Effective mass along ∇z from the ground state's density, in an orthorhombic lattice with space group Pbca

In the infinite continuum, H = −∇² + (∇²√ρ)/√ρ has ground state √ρ, where

ρ = 1 + 0.7 C₁ − 0.4 C₂ − 0.5 C₃
C₁ = cos x cos y cos z
C₂ = sin 2x sin y
C₃ = sin 2x cos y sin z

The coordinates are the phases of the reciprocal basis vectors, in which ∇² = ∂x² + 1.5∂y² + 2∂z². For small k along ∇z the lowest band is φ|k|². Bound φ = m/m*, which is also a mean-field condensate's superfluid fraction at this density.

Bounds are rounded outwards (lower ones down, upper ones up). Percentages come from the printed numbers.

For periodic u, the state √ρ exp(iκ(z + u)) has energy κ²J, where J = ⟨ρ|∇(z + u)|²⟩ is a mean over the cell. The best u is exact to order κ², so φ = min J/2. Subdividing the cell proves 0.16 ≤ ρ ≤ 1.84, so φ ≥ 0.16. By Cauchy–Schwarz, any conserved current also gives a lower bound. A uniform one gives φ ≥ 1/⟨1/ρ⟩ ≥ 0.82, and straight streamlines (Leggett) the mean of each line's harmonic mean, φ ≥ 0.89. At fixed z, ρ averages to 1, so no u(z) improves on φ ≤ 1.

Any u has a residual r = ∇·ρ∇(z + u), and correcting it would lower J by exactly ⟨r (−∇·ρ∇)⁻¹ r⟩. Replacing ρ there by its extremes puts the minimum between J − R/0.16 and J − R/1.84, where R = ⟨r (−∇²)⁻¹ r⟩. These 20 waves are needed, with −∇²f = tf:

wave | t | mean square
f₁ = cos x cos y sin z | 4.5 | 1/8
f₂ = sin 2x cos y cos z | 7.5 | 1/8
f₃ = sin x | 1 | 1/2
f₄ = sin x cos 2y | 7 | 1/4
f₅ = sin 2y cos z | 8 | 1/4
f₆ = sin 2z | 8 | 1/2
f₇ = sin 3x | 9 | 1/2
f₈ = sin x sin 2y sin z | 9 | 1/8
f₉ = sin x cos 2z | 9 | 1/4
f₁₀ = cos 2x sin 2z | 12 | 1/4
f₁₁ = cos 2y sin 2z | 14 | 1/4
f₁₂ = sin 3x cos 2y | 15 | 1/4
f₁₃ = sin x cos 2y cos 2z | 15 | 1/8
f₁₄ = sin 3x sin 2y sin z | 17 | 1/8
f₁₅ = sin 3x cos 2z | 17 | 1/4
f₁₆ = cos 2x cos 2y sin 2z | 18 | 1/8
f₁₇ = sin 3x cos 2y cos 2z | 23 | 1/8
f₁₈ = cos 4x sin 2y cos z | 24 | 1/8
f₁₉ = cos 4x sin 2z | 24 | 1/4
f₂₀ = cos 4x cos 2y sin 2z | 30 | 1/8

∇z·∇C₁ = −2 f₁, ∇z·∇C₂ = 0 and ∇z·∇C₃ = 2 f₂. So u = 0 has r = −1.4 f₁ − f₂ and R = 1.4²×(1/8)/4.5 + 1²×(1/8)/7.5 ≈ 0.07111, giving 0.777 ≤ φ ≤ 0.981, which gains nothing from below. Next vary u in f₁ and f₂.

−∇·(C₁∇f₁) = (1/2) f₆ + (3/4) f₁₀ + (7/8) f₁₁ + (9/8) f₁₆
−∇·(C₂∇f₁) = f₈ + 2 f₁₄
−∇·(C₃∇f₁) = −(1/8) f₃ + (1/4) f₄ + (3/8) f₇ − (3/8) f₉ + (3/4) f₁₂ − (3/4) f₁₃ − (7/8) f₁₅ − (5/4) f₁₇
−∇·(C₁∇f₂) = (1/4) f₃ + (5/8) f₄ + (3/4) f₇ + (3/4) f₉ + (9/8) f₁₂ + (9/8) f₁₃ + (5/4) f₁₅ + (13/8) f₁₇
−∇·(C₂∇f₂) = (5/4) f₅ − (13/4) f₁₈
−∇·(C₃∇f₂) = (1/2) f₆ + (7/8) f₁₁ − (3/2) f₁₉ − (15/8) f₂₀

With coefficients c₁ and c₂, J = 2 + 0.35 c₁ + 0.25 c₂ + 0.5625 c₁² + 0.9375 c₂². Near its minimum, u = −0.31 f₁ − 0.13 f₂ has J ≈ 1.9289 and
r = −0.005 f₁ − 0.025 f₂ + 0.042125 f₃ + 0.018125 f₄ − 0.065 f₅ + 0.076 f₆ + 0.010125 f₇ − 0.124 f₈ + 0.126375 f₉ + 0.16275 f₁₀ + 0.133 f₁₁ − 0.013875 f₁₂ + 0.218625 f₁₃ − 0.248 f₁₄ + 0.249375 f₁₅ + 0.244125 f₁₆ + 0.341625 f₁₇ + 0.169 f₁₈ + 0.0975 f₁₉ + 0.121875 f₂₀.
Then R ≈ 0.00606 (its largest parts being 15% from f₁₅, 15% from f₃ and 10% from f₁₇), so 0.945 ≤ φ ≤ 0.963. The best u has the symmetry of ∇z·∇ρ, and all such waves up to a cutoff give:

symmetrized waves in u | J/2 ≤ | φ ≥ | φ ≤ | width/(1 − φ) | time
5 with t ≤ 7.5 | 0.964 | 0.947 | 0.963 | 40% | 1 ms
12 with t ≤ 10.5 | 0.964 | 0.949 | 0.963 | 35% | 0.7 ms
27 with t ≤ 19.5 | 0.9616 | 0.9564 | 0.9612 | 12% | 0.9 ms
61 with t ≤ 33 | 0.9608 | 0.9595 | 0.9607 | 3.0% | 1 ms
135 with t ≤ 57 | 0.96051 | 0.96032 | 0.96049 | 0.43% | 2 ms
297 with t ≤ 98.5 | 0.960467 | 0.960441 | 0.960465 | 0.061% | 7 ms
479 with t ≤ 135.5 | 0.9604616 | 0.9604561 | 0.9604612 | 0.013% | 12 ms

So 1.0411664 ≤ m*/m ≤ 1.0411721. Second order in ρ − 1 gives 1 − 0.07111/2, which is provably too high, by about 10% of 1 − φ. Along ∇x, φ lies in [0.9350, 0.9351], so that direction is heavier. Along ∇y, φ lies in [0.9592, 0.9593], so that direction is heavier.

Changing the modulation gives:

ρ | second order | certified φ
1 + 0.35 C₁ − 0.2 C₂ − 0.25 C₃ | 0.9911 | [0.9909, 0.9910]
1 − 0.4 C₂ − 0.5 C₃ | 0.9917 | [0.9913, 0.9914]
1 + 0.7 C₁ − 0.5 C₃ | 0.9644 | [0.9612, 0.9613]
1 + 0.7 C₁ − 0.4 C₂ | 0.9728 | [0.9709, 0.9710]